Handy–Bessis bounds for the potential 1/r + 4r + r⁴ (two dimensions, ℓ = 1)

A particle in two dimensions has H = ½p² + V(r), with V = 1/r + 4r + r⁴ and ħ = m = 1. Its angular momentum is ℓ = 1. Bound the lowest level of this sector, E₀.

Bounds, including derived ones, are rounded outwards (lower ones down, upper ones up). Widths come from the printed numbers.

The reduced radial function u obeys −0.5u″ + Uu = Eu, with U = 0.375r⁻² + r⁻¹ + 4r + r⁴, and vanishes at the origin like r^(3/2). The lowest state has no node, so μₜ = ∫rᵗ Gu dr, with G = r^(3/2), are the moments of a positive measure. For a test function Gh, (H − E)Gh = GR with
  R = −0.5h″ − 1.5r⁻¹h′ + (r⁴ + 4r + r⁻¹ − E)h.
At E = E₀, ∫GRu dr = 0. Taking h = rᵗ gives
  μₜ₊₄ + 4μₜ₊₁ − Eμₜ + μₜ₋₁ − 0.5t(t + 2)μₜ₋₂ = 0
With μ₀ = 1, in terms of E, μ₁, μ₋₁, μ₂ and μ₃,
  μ₄ = E − 4μ₁ − μ₋₁
  μ₅ = −1 + Eμ₁ + 1.5μ₋₁ − 4μ₂
  μ₆ = 4 − μ₁ + Eμ₂ − 4μ₃
  μ₇ = −4E + 23.5μ₁ + 4μ₋₁ − μ₂ + Eμ₃

Their Hankel matrix must be positive, also when weighted by r⁻¹. For instance,
  μ₂μ₄ − μ₃² = Eμ₂ − 4μ₁μ₂ − μ₂μ₋₁ − μ₃² ≥ 0
  μ₃μ₅ − μ₄² = −E² + 8Eμ₁ − μ₃ + 2Eμ₋₁ − 16μ₁² + Eμ₁μ₃ − 8μ₁μ₋₁ − 4μ₂μ₃ + 1.5μ₃μ₋₁ − μ₋₁² ≥ 0
Where that fails, some h has R > 0, which the integral above forbids at E₀. At E = 7,
  h = r² − 3.6r + 3.4
  h′ = 2r − 3.6
  h″ = 2
  R = r⁶ − 3.6r⁵ + 3.4r⁴ + 4r³ − 21.4r² + 39.8r − 31.4 + 8.8r⁻¹
R is positive for r > 0, with minimum 0.23 at r ≈ 0.736. As h > 0 too, the local energy E + R/h exceeds E, and E₀ > 7 (Barta).
At E = 8.9,
  h = r⁴ − 5r³ + 8r² − 3.2r − 1.4
  h′ = 4r³ − 15r² + 16r − 3.2
  h″ = 12r² − 30r + 16
  R = r⁸ − 5r⁷ + 8r⁶ + 0.8r⁵ − 30.3r⁴ + 77.5r³ − 101r² + 68.38r − 22.74 + 3.4r⁻¹
R is positive for r > 0, with minimum 0.0092 at r ≈ 1.09. Here h changes sign at r ≈ 1.52. Kept only where h < 0, so that hR < 0, the test function is a trial state of energy below E, so E₀ < 8.9.
The table has the best bounds found as more moments are used, each with an exactly checked h. Diagonalization guides the search for E. The interval's width is relative to the first excitation energy in this sector, E₁ − E₀ ≈ 6.03.

moments up to | matrix size | E₀ | width | seconds
r⁴ | 3 | ≥ 4.0 | — | 0.03
r⁶ | 4 | ≥ 7.3 | — | 0.03
r⁸ | 5 | [7.3, 8.67] | 0.23 | 0.04
r¹⁰ | 6 | [8.07, 8.38] | 0.051 | 0.05
r¹² | 7 | [8.166, 8.202] | 0.0060 | 0.06
r¹⁴ | 8 | [8.1827, 8.1874] | 7.8×10⁻⁴ | 0.07
r¹⁶ | 9 | [8.18458, 8.18541] | 1.4×10⁻⁴ | 0.09
r²⁰ | 11 | [8.184987, 8.185009] | 3.6×10⁻⁶ | 0.1
r²⁴ | 13 | [8.18499553, 8.18499616] | 1.0×10⁻⁷ | 0.2

With moments up to r¹⁰: without the matrix weighted by r⁻¹, only E₀ ≥ −2.0 is found. Any positive factor may multiply both the measure and the test function, which changes the recursion. With moments up to r¹⁰, and factors scaled to the diagonalized state's size:

factor | E₀ | width
exp(−r) | [8.13, 8.29] | 0.027
exp(−2r) | [8.05, 8.211] | 0.027
exp(−6r) | [7.96, 8.25] | 0.048
exp(−0.5r²) | [8.172, 8.200] | 0.0046
exp(−1.3r²) | [8.1843, 8.193] | 0.0014
exp(−3r²) | [−4.3, 8.45] | 2.1

With the factor exp(−1.3r²),
  R = −0.5h″ + (2.6r − 1.5r⁻¹)h′ + (r⁴ − 3.38r² + 4r + 5.2 + r⁻¹ − E)h
  μₜ₊₄ − 3.38μₜ₊₂ + 4μₜ₊₁ + [2.6(t + 2) − E]μₜ + μₜ₋₁ − 0.5t(t + 2)μₜ₋₂ = 0
At E = 8.1,
  h = r⁴ − 5r³ + 3r² + 6r + 20
  h′ = 4r³ − 15r² + 6r + 6
  h″ = 12r² − 30r + 6
  R = r⁸ − 5r⁷ − 0.38r⁶ + 26.9r⁵ − 2.64r⁴ − 31.78r³ − 53.7r² + 118.7r − 64 + 11r⁻¹
R is positive for r > 0, with minimum 0.099 at r ≈ 1.01. Also h > 0, so E₀ > 8.1.
At E = 8.22,
  h = r⁴ − 2r³ + 3r² − 3.7r − 5.4
  h′ = 4r³ − 6r² + 6r − 3.7
  h″ = 12r² − 12r + 6
  R = r⁸ − 2r⁷ − 0.38r⁶ + 7.06r⁵ − 16.16r⁴ + 15.946r³ − 4.008r² − 2.046r + 0.608 + 0.15r⁻¹
R is positive for r > 0, with minimum 0.029 at r ≈ 0.607. Here h changes sign at r ≈ 2.05, so E₀ < 8.22.

moments up to | E₀ with this factor | width | seconds
r⁴ | ≥ 7.81 | — | 0.02
r⁶ | [7.93, 8.41] | 0.080 | 0.03
r⁸ | [8.12, 8.210] | 0.015 | 0.04
r¹⁰ | [8.1843, 8.193] | 0.0014 | 0.05
r¹² | [8.1843, 8.18523] | 1.5×10⁻⁴ | 0.07
r¹⁴ | [8.184948, 8.185038] | 1.5×10⁻⁵ | 0.08
r¹⁶ | [8.1849929, 8.185005] | 2.0×10⁻⁶ | 0.1
r²⁰ | [8.18499568, 8.18499583] | 2.5×10⁻⁸ | 0.2

Let E* be the lowest level for ℓ = 2. With test functions r^(5/2) exp(−1.3r²) h,
  R = −0.5h″ + (2.6r − 2.5r⁻¹)h′ + (r⁴ − 3.38r² + 4r + 7.8 + r⁻¹ − E)h
  μₜ₊₄ − 3.38μₜ₊₂ + 4μₜ₊₁ + [2.6(t + 3) − E]μₜ + μₜ₋₁ − 0.5t(t + 4)μₜ₋₂ = 0
  μ₄ = −7.8 + E − 4μ₁ − μ₋₁ + 3.38μ₂
  μ₅ = −1 − 10.4μ₁ + Eμ₁ + 2.5μ₋₁ − 4μ₂ + 3.38μ₃
  μ₆ = (−50910 + 8450E − 36300μ₁ − 8450μ₋₁ − 3939μ₂ + 2500Eμ₂ − 10000μ₃)/2500
At E = 10.72,
  h = r⁴ − 5r³ + 6r² − 2.2r + 9
  h′ = 4r³ − 15r² + 12r − 2.2
  h″ = 12r² − 30r + 12
  R = r⁸ − 5r⁷ + 2.62r⁶ + 18.7r⁵ − 23.8r⁴ + 8.036r³ − 46.54r² + 95.204r − 64.48 + 14.5r⁻¹
R is positive for r > 0, with minimum 0.090 at r ≈ 1.16. Also h > 0, so E* > 10.72.
At E = 11,
  h = r² − 1.6r − 1.5
  h′ = 2r − 1.6
  h″ = 2
  R = r⁶ − 1.6r⁵ − 4.88r⁴ + 9.408r³ + 0.67r² − 4.04r − 2.8 + 2.5r⁻¹
R is positive for r > 0, with minimum 0.077 at r ≈ 0.808. Here h changes sign at r ≈ 2.26, so E* < 11.
Moments up to r²⁰ put E* in [10.78795098, 10.78795117], and E* − E₀ in [2.60295515, 2.60295549].